A particle in a floor plan of eight rectangles

· · A B C D E
F G H · · · ·

The columns are 2, 1, 2, 4, 1, 1 and 1 wide, and the rows, from the top, 2 and 3 high. Bound the lowest eigenvalue λ of the continuum −∇² in the lettered region, with ψ = 0 on its walls. How is the kinetic energy shared between the directions?

Bounds, including the ranges in percent, are rounded outwards (lower ones down, upper ones up). Gaps and those ranges come from the printed bounds.

Enlarging the region lowers λ, so the enclosing 12×5 box gives λ ≥ π²(1/144 + 1/25) ≥ 0.4633. Rounding it into a disc of the same area 33 also lowers it (Faber–Krahn), so λ ≥ 2.4048²π/33 ≥ 0.5505. Along a wall-to-wall chord of length ℓ, the kinetic energy is at least π²/ℓ² per unit probability. Summed over the axis-parallel chords through a point, 1/ℓ² is 1/81 + 1/25 = 106/2025 in A; 1/25 + 1/25 = 2/25 in H; 1/25 + 1/9 = 34/225 in F and G; 1/81 + 1/4 = 85/324 in B, C, D and E. So λ ≥ 106π²/2025 ≥ 0.5166.

The inscribed 5×3 rectangle FGH gives λ ≤ 34π²/225 ≤ 1.492. A better trial state mixes the normalized ground states of two rectangles, each extended by zero: u₁ on FGH (5×3, level 1.492) and u₂ on AH (2×5, level 2.863). Where they overlap, (∫uᵢuⱼ, ∫∇uᵢ·∇uⱼ) is (0.334, 0.264) for u₁u₂. These are rounded to the safe side, and ψ = 5u₁ + u₂ has ∫ψ² ≥ 29.34 and ∫|∇ψ|² ≤ 42.803, so λ ≤ 1.459.

Hersch's method gives each shared edge its own number p, and adds p∫ψ² over that edge to the energy on one side and −p∫ψ² on the other, which changes nothing in total. Each rectangle then separates into intervals with these Robin coefficients at their ends (∞ at walls), and λ is at least the lowest rectangle's level. The table gives each interval's two coefficients and its ground state, with rounded constants and coordinates measured within the rectangle, and adds up the exact levels, each rounded down.

rectangle | x ends: ground state | y ends: ground state | level ≥
A | (∞, 1.09): sin(1.16x) | (−0.54, ∞): sinh(0.247(2−y)) | 1.350 − 0.061 = 1.289
B | (−1.09, 1.09): exp(−1.09x) | (∞, ∞): sin(πy/2) | −1.189 + 2.467 = 1.278
C | (−1.09, 1.11): sinh(1.09(1−x) + 2.3) | (∞, ∞): sin(πy/2) | −1.183 + 2.467 = 1.284
D | (−1.11, 1.36): sinh(1.08(1−x) + 1.1) | (∞, ∞): sin(πy/2) | −1.170 + 2.467 = 1.297
E | (−1.36, ∞): sinh(1.08(1−x)) | (∞, ∞): sin(πy/2) | −1.161 + 2.467 = 1.306
F | (∞, −0.37): sin(0.430x) | (∞, ∞): sin(πy/3) | 0.185 + 1.096 = 1.281
G | (0.37, −0.13): cos(0.421x − 0.72) | (∞, ∞): sin(πy/3) | 0.177 + 1.096 = 1.273
H | (0.13, ∞): sin(0.860(2−x)) | (∞, 0.54): sin(0.735y) | 0.740 + 0.539 = 1.279

Hence λ ≥ 1.273, set by G. Subdividing tightens this. Each row below uses the optimal p on its grid for the lower bound, and Rayleigh–Ritz with piecewise biquadratic functions for the upper one. Graded parts grow as 1:3:5:… from both ends.

parts per side | numbers p | functions | lower | upper | gap/upper | time
1 | 7 | 15 | 1.279 | 1.423 | 10% | 6 ms
2 equal | 46 | 93 | 1.333 | 1.405 | 5.1% | 10 ms
4 equal | 220 | 441 | 1.365 | 1.395 | 2.2% | 20 ms
8 equal | 952 | 1905 | 1.379 | 1.393 | 1.0% | 80 ms
8 graded | 952 | 1905 | 1.3854 | 1.3916 | 0.45% | 80 ms
16 graded | 3952 | 7905 | 1.3895 | 1.3913 | 0.13% | 0.5 s

The certificate's 1.273 closes 86% of the gap between Faber–Krahn's 0.5505 and the upper bound 1.3913.

Let T be the ground state's kinetic energy along the x axis. Multiplying that term by t is the same as dividing lengths along the axis by √t, and the new level is at most 1.3913 + (t − 1)T.

t | lower | upper | hence
0.25 | 0.8382 | 0.8410 | T ≤ 0.738
0.64 | 1.1963 | 1.1999 | T ≤ 0.542
0.81 | 1.2933 | 1.2966 | T ≤ 0.516
1.21 | 1.4854 | 1.4882 | T ≥ 0.448
1.44 | 1.5867 | 1.5893 | T ≥ 0.444
4 | 2.6322 | 2.6343 | T ≥ 0.413

With 1.3895 ≤ λ ≤ 1.3913, T is 32% to 38% of λ along x (the best trial state has 34.3%).